The transverse-field Ising model on an 11-site fragment of the face-centred cubic lattice, at Γ = 4

With Pauli matrices on 11 sites, H = C − Γ Σ Xᵢ and C = Σ J ZᵢZⱼ over 19 bonds:
J = 1 on 1–4, 1–6, 2–4, 2–5, 2–6, 2–7, 2–8, 3–5, 3–7, 4–6, 4–8, 5–7, 5–8, 6–8, 6–10, 7–8, 7–11, 9–10, 9–11
Bound the lowest energy E₀.

Bounds are rounded outwards (lower ones down, upper ones up), and the values g(b) are rounded down before they are summed. Errors come from the printed bounds.

C is least, −13, in 2 configurations, such as {4,5,6,7,9} down, which frustrates 2–8, 4–6, 5–7. So −13 − 11×4 = −57 ≤ E₀ ≤ −44, the energy with every X = 1. Give each site half of its bonds' energy, of size at most ½Σ|J|. Xᵢ anticommutes with that, so E₀ ≥ −5×√(4² + 1²) − 2×√(4² + 2²) − 4×√(4² + 2.5²) ≥ −48.428.

No off-diagonal element is positive, so E₀ ≥ min Hψ/ψ over configurations, for any ψ > 0 (Barta). Take ψ = r^(C/2) with r = 0.894. If flipping site i raises C by 2bᵢ, then Hψ/ψ = Σ g(bᵢ) with g(b) = −b/2 − 4×0.894ᵇ, which is at least −4.785 at b = 5, −4.556 at 4, −4.359 at 3, −4.197 at 2, −4.076 at 1, −4 at 0, −3.975 at −1, −4.005 at −2, −4.099 at −3, −4.262 at −4, −4.505 at −5. The worst configuration at each value of C:
C | configurations | down spins of the worst | Hψ/ψ
−13 | 2 | {4,5,6,7,9} | 4g(3) + 7g(2) ≥ −46.815
−9 | 24 | {4,6,7,9} | g(5) + g(3) + 5g(2) + 2g(1) + g(0) + g(−2) ≥ −46.286
−7 | 68 | {2,4,5,6,7,9} | g(5) + 5g(2) + 2g(1) + 2g(0) + g(−3) ≥ −46.021
−5 | 244 | {6,7,9} | 2g(5) + 3g(2) + 2g(0) + 2g(−1) + 2g(−2) ≥ −46.121
−3 | 384 | {5,6,9} | g(5) + g(4) + 2g(2) + 3g(0) + 2g(−1) + g(−2) + g(−3) ≥ −45.789
−1 | 416 | {6,7} | 2g(5) + 4g(0) + 2g(−1) + 3g(−2) ≥ −45.535
1 | 360 | {4,6,9} | g(3) + 4g(2) + g(0) + 2g(−1) + g(−2) + g(−4) + g(−5) ≥ −45.869
3 | 196 | {2,4…9} | 5g(2) + 2g(−1) + 2g(−2) + 2g(−5) ≥ −45.955
5 | 160 | {6,9} | g(5) + 2g(2) + 2g(0) + 2g(−2) + 2g(−3) + g(−4) + g(−5) ≥ −46.154
7 | 88 | {1,2,4…9} | 4g(2) + g(−1) + 2g(−2) + g(−3) + g(−4) + 2g(−5) ≥ −46.144
9 | 52 | {6} | g(5) + 2g(0) + 4g(−2) + 2g(−3) + g(−4) + g(−5) ≥ −45.77
11 | 36 | {1…9} | 3g(2) + 2g(−2) + 2g(−3) + 2g(−4) + 2g(−5) ≥ −46.333
15 | 16 | {9} | g(2) + 2g(0) + 2g(−2) + 2g(−4) + 4g(−5) ≥ −46.751
19 | 2 | {} | 5g(−2) + 2g(−4) + 4g(−5) ≥ −46.569
So Barta's bound is E₀ ≥ −46.815.

The eigenvector certifies −45.02398 ≤ E₀ ≤ −45.02397. It has mean X ≈ 0.98, and weight ≈ 0.0050 on the 2 minima of C. Optimized Barta and Rayleigh bounds, with sizes counted after symmetry, and errors from that upper end relative to the 1.02397 that it gains below −44:
  log ψ ∝ C (1 parameter): −46.794 (173%) and −45.012 (1.2%)
  a weight per bond (8 parameters): −45.837 (79%) and −45.0170 (0.68%)
  + ZᵢZⱼ at distance 2 (17 parameters): −45.163 (14%) and −45.02373 (0.023%)
  + all ZᵢZⱼ (26 parameters, 0.2 s): −45.090 (6.4%) and −45.02392 (<0.01%)
  + any function of each bᵢ (34 parameters, 0.4 s): −45.037 (1.3%) and −45.02397 (<0.01%)
Minimizing ⟨H⟩ subject only to ⟨O†O⟩ ≥ 0 needs no enumeration. It gives −45.041 (1.7%; 84 moments) with O spanned by 1 and single Paulis, −45.041 (1.7%; 187 moments) with bond ZZ too and −45.02407 (<0.01%; 1180 moments, 2 s) with all bond strings.

The two simple lower bounds at other fields, each retuned, with wC shared out among the sites and the rest bounded by C's minimum:
Γ | w | anticommutation ≥ | r | Barta ≥ | E₀ ≤
0.25 | 0.15 | −15.10 | 0.546 | −13.69 | −13.15
1 | 0.5 | −21.33 | 0.727 | −18.24 | −15.52
3 | 1 | −38.65 | 0.866 | −36.56 | −34.32
10 | 1 | −111.88 | 0.9531 | −111.22 | −110.44